Enclosing the natural occupation numbers of 2-chlorophenol

2-Chlorophenol, C₆H₅ClO, is the planar ring C(OH)–C(Cl)–CH–CH–CH–CH, numbered 1 to 6 in that order, with O7 on C1 and Cl8 on C2. The ring atoms lie on a circle in the yz plane, with z pointing from its centre to C1 and numbers increasing from +z towards +y, and outside bonds are radial (120° angles within substituents, O–H turned towards the next ring atom). It has C1–C2 = 1.41, C2–C3 = 1.40, C3–C4 = 1.40, C4–C5 = 1.40, C5–C6 = 1.40, C6–C1 = 1.40, C1–O7 = 1.34, C2–Cl8 = 1.75, O–H = 0.97 and C–H = 1.09 Å. Ĥ is the Coulomb Hamiltonian of 10 π electrons (56 more are frozen) in 8 orbitals: π₁² π₂² π₃² π₄² π₅² of Hartree–Fock (RHF) in cc-pVDZ, and the 3 virtual π combinations closest to the STO-3G space. Its rounded integrals define a finite-basis problem, not the continuum one. Energies are in mEh, with totals counted from E(RHF) = −764.503 Eh. The Fock levels are π₁ −606 (53% on O7), π₂ −518 (42% on Cl8), π₃ −469 (39% on Cl8), π₄ −344 (29% on C6), π₅ −319 (29% on C4), π₆ 216 (30% on C5), π₇ 233 (34% on C1) and π₈ 447. Percentages are uncertified weights of orbitals on atoms and, below, of vectors in excitations i → a of the RHF determinant (only the largest are listed).

ψ is the lowest of 1176 ¹A′ states (in Cs), and n₁ ≥ … ≥ n₈ are the eigenvalues of its spin-summed one-electron density matrix. Given sharp floors L under its energy and β under the next level, bound them from the energies E and occupations of trial states φ: the normalized Møller–Plesset wavefunctions through a given order. Bounds are rounded outwards. Widths are taken from the printed bounds; other table entries, intermediate steps and diagnostics use unrounded values.

As an exception, sums of occupations come from their rounded bounds. The margin (±) from Weyl's inequality is rounded up.

The second ¹A′ level (40% π₅ → π₆), rounded down, is β = 169. A verified Cholesky factorization of Ĥ − β plus a rank-one term proves that only ψ lies below it (this step needs the whole matrix, and is not timed below). A converged Temple bound gives L ≈ −66.592. By Eckart, the angle between φ and ψ has sin²θ ≤ (E − L)/(β − L). Half of any orbital's occupation is a probability, sin²α, and no measurement separates two states by more than their angle, so α moves by at most θ. By min–max this holds for each n_k.

Order 2 lies 4.5897 above L, so θ ≤ arcsin √(4.5897/235.592) ≈ 0.1401. Its n₆ = 0.0474 has α = 0.1546, so ψ's lies between 2 sin²(0.1546 − θ) and 2 sin²(0.1546 + θ), in [0.0004, 0.1687]. Its n₅ = 1.9552 has α = 1.4206, so ψ's lies between 2 sin²(1.4206 − θ) and 2 sin²(1.4206 + θ), in [1.836, 2]. Weyl's inequality with the trace distance gives only n₆ = 0.0474 ± 0.280, which does not even prove it positive. The last column divides by the uncertified true n₆ = 0.0799.
φ | dimension | ms to find φ | E − L | θ ≤ | true θ (uncertified) | n₅ of φ | of ψ | n₆ of φ | of ψ | width/n₆
RHF | 1 | <0.1 | 66.6 | 0.561 | 0.31 | 2 | [1.434, 2] | 0 | [0, 0.566] | 7.1
order 1 | 136 | 1 | 14.8 | 0.254 | 0.16 | 1.9749 | [1.744, 2] | 0.0263 | [0, 0.260] | 3.3
order 2 | 901 | 2 | 4.59 | 0.141 | 0.089 | 1.9552 | [1.836, 2] | 0.0474 | [0.0004, 0.1687] | 2.1
order 3 | 1176 | 2 | 1.44 | 0.0784 | 0.049 | 1.9422 | [1.878, 1.983] | 0.0611 | [0.018, 0.127] | 1.4
order 4 | 1176 | 3 | 0.433 | 0.0429 | 0.026 | 1.9338 | [1.899, 1.962] | 0.0695 | [0.041, 0.105] | 0.80
order 6 | 1176 | 4 | 0.0320 | 0.0117 | 0.0067 | 1.9258 | [1.916, 1.935] | 0.0773 | [0.068, 0.087] | 0.24
order 8 | 1176 | 5 | 0.00163 | 0.00263 | 0.0013 | 1.9236 | [1.9215, 1.9257] | 0.0795 | [0.0774, 0.0816] | 0.053

With order 8's θ ≤ 0.00263:
occupation | φ's natural orbital | in φ | α | in ψ
n₁ | 41% π₃ | 1.9998 | 1.5608 | [1.99968, 1.99990]
n₂ | 60% π₁ | 1.9988 | 1.5460 | [1.99849, 1.99903]
n₃ | 51% π₃ | 1.9664 | 1.4409 | [1.9650, 1.9678]
n₄ | 92% π₅ | 1.9247 | 1.3756 | [1.9227, 1.9268]
n₅ | 95% π₄ | 1.9236 | 1.3741 | [1.9215, 1.9257]
n₆ | 96% π₆ | 0.0795 | 0.2007 | [0.0774, 0.0816]
n₇ | 96% π₇ | 0.0752 | 0.1952 | [0.0732, 0.0773]
n₈ | 100% π₈ | 0.0319 | 0.1267 | [0.0306, 0.0333]

The weak occupations, from n₆ on, add up to [0.181, 0.193], while 10 less the others gives [0.180, 0.193]. Between 0.02 and 1.98, a common rule for choosing active orbitals, lie n₃ to n₈, and provably no others. Lowering L by 0.1 would widen n₆ to [0.064, 0.097], by 1 to [0.036, 0.139] and by 10 to [0, 0.309].